A wire network of five cells at flux 1/3 per square

1 · · ·
2 2 3 4
2 2 3 5

Equal digits mark the unit squares of one cell, and thin wires follow the cells' outlines. With f = 1/3 flux quanta per square, bound the lowest eigenvalue λ of (−i d/ds − a)², where a is the vector potential along a wire and junctions are Kirchhoff. In a superconductor, λ sets the Little–Parks shift of Tc.

Bounds are rounded outwards (lower ones down, upper ones up). Percentages come from the printed bounds.

From the picture's lower left corner, the junctions are at A(0, 2), B(1, 2), C(2, 2), D(3, 2), E(3, 1), F(4, 1), G(2, 0), H(3, 0). A ring of length P whose flux is δ from an integer costs at least (2πδ/P)². Share out each wire's kinetic energy among rings:

cells enclosed | wires | P | flux | level | share | share×level ≥
1 | AB AB′ | 4 | 1/3 | π²/36 | 1/5 | 0.0548
2 | AB AG BC CG | 8 | 4/3 | π²/144 | 3/5 | 0.0411
3 | CD CG DE EH GH | 6 | 2/3 | π²/81 | 2/5 | 0.0487
4 | DE DF EF | 4 | 1/3 | π²/36 | 1/5 | 0.0548
5 | EF EH FH | 4 | 1/3 | π²/36 | 1/5 | 0.0548
1, 2, 3 | AB′ AG BC CD DE EH GH | 12 | 7/3 | π²/324 | 1/5 | 0.0060
2, 3, 4, 5 | AB AG BC CD DF FH GH | 12 | 8/3 | π²/324 | 1/5 | 0.0060

No wire's shares may exceed 1 in all, and each wire collects share×level from every ring through it. The phase θ is for later.

wire | cells beside it | ℓ | θ = 2πf∫x dy | share used | cost per probability
AB | 1, 2 | 1 | 0 | 1 | 0.0548 + 0.0411 + 0.0060 = 0.1019
AB′ | 1 | 3 | −2π/3 | 2/5 | 0.0548 + 0.0060 = 0.0608
AG | 2 | 4 | 0 | 1 | 0.0411 + 0.0060 + 0.0060 = 0.0531
BC | 2 | 1 | 0 | 1 | 0.0411 + 0.0060 + 0.0060 = 0.0531
CD | 3 | 1 | 0 | 4/5 | 0.0487 + 0.0060 + 0.0060 = 0.0607
CG | 2, 3 | 2 | −8π/3 | 1 | 0.0411 + 0.0487 = 0.0898
DE | 3, 4 | 1 | −2π | 4/5 | 0.0487 + 0.0548 + 0.0060 = 0.1095
DF | 4 | 2 | −8π/3 | 2/5 | 0.0548 + 0.0060 = 0.0608
EF | 4, 5 | 1 | 0 | 2/5 | 0.0548 + 0.0548 = 0.1096
EH | 3, 5 | 1 | −2π | 4/5 | 0.0487 + 0.0548 + 0.0060 = 0.1095
FH | 5 | 2 | −8π/3 | 2/5 | 0.0548 + 0.0060 = 0.0608
GH | 3 | 1 | 0 | 4/5 | 0.0487 + 0.0060 + 0.0060 = 0.0607

The cheapest wire bounds the whole, so λ ≥ 0.0531, set by AG and BC. From above, London's trial state has constant modulus. If its phase winds (0, 1, 1, 0, 0) times around the cells, its loop currents 2πj obey Kirchhoff's equations, with lengths as resistances and winding − flux as the source:

4j₁ − j₂ = −1/3
−j₁ + 8j₂ − 2j₃ = 1 − 4/3
−2j₂ + 6j₃ − j₄ − j₅ = 1 − 2/3
−j₃ + 4j₄ − j₅ = −1/3
−j₃ − j₄ + 4j₅ = −1/3

Thus j ≈ (−0.096726, −0.053571, 0.000744, −0.110863, −0.110863), and Σj×(right side) ≈ 0.12426. Times 4π², over the total length 20, this gives λ ≤ 0.2453. The windings (0, 2, 1, 0, 0) give the next-lowest value, 0.3158.

Solving on each wire gives an exact count. The levels below k² number Σ⌊kℓ/π⌋ plus the negative pivots of the Hermitian matrix with diagonal Σ cot kℓ and off-diagonals −Σexp(iθ)/sin kℓ.

Here every kℓ is below π, so only the pivots count.

k | pivots, A to H | count
0.4374 | 2.22, 2.65, 3.01, 3.26, 4.71, 2.39, 1.61, 0.0018 | 0
0.4375 | 2.22, 2.65, 3.01, 3.26, 4.70, 2.39, 1.61, −0.0034 | 1

The count gives 0.191318 ≤ λ ≤ 0.191407. The rings reach 28% of that upper bound, and London's exceeds it by 28%.

The three methods at this and other fields:

flux f | rings' bound, best shares | λ | London's bound | windings
1/20 | 0.0180 | 0.0301 to 0.0302 | 0.0306 | (0, 0, 0, 0, 0)
1/10 | 0.0416 | 0.0918 to 0.0919 | 0.109 | (0, 1, 0, 0, 0)
1/5 | 0.0400 | 0.111 to 0.112 | 0.179 | (0, 1, 0, 0, 0)
3/10 | 0.0789 | 0.150 to 0.151 | 0.189 | (0, 1, 1, 0, 0)
1/3 | 0.0548 | 0.191318 to 0.191407 | 0.246 | (0, 1, 1, 0, 0)
2/5 | 0.0754 | 0.198 to 0.199 | 0.313 | (0, 2, 1, 0, 0)
1/2 | 0.0869 | 0.155 to 0.156 | 0.326 | (0, 2, 1, 0, 1)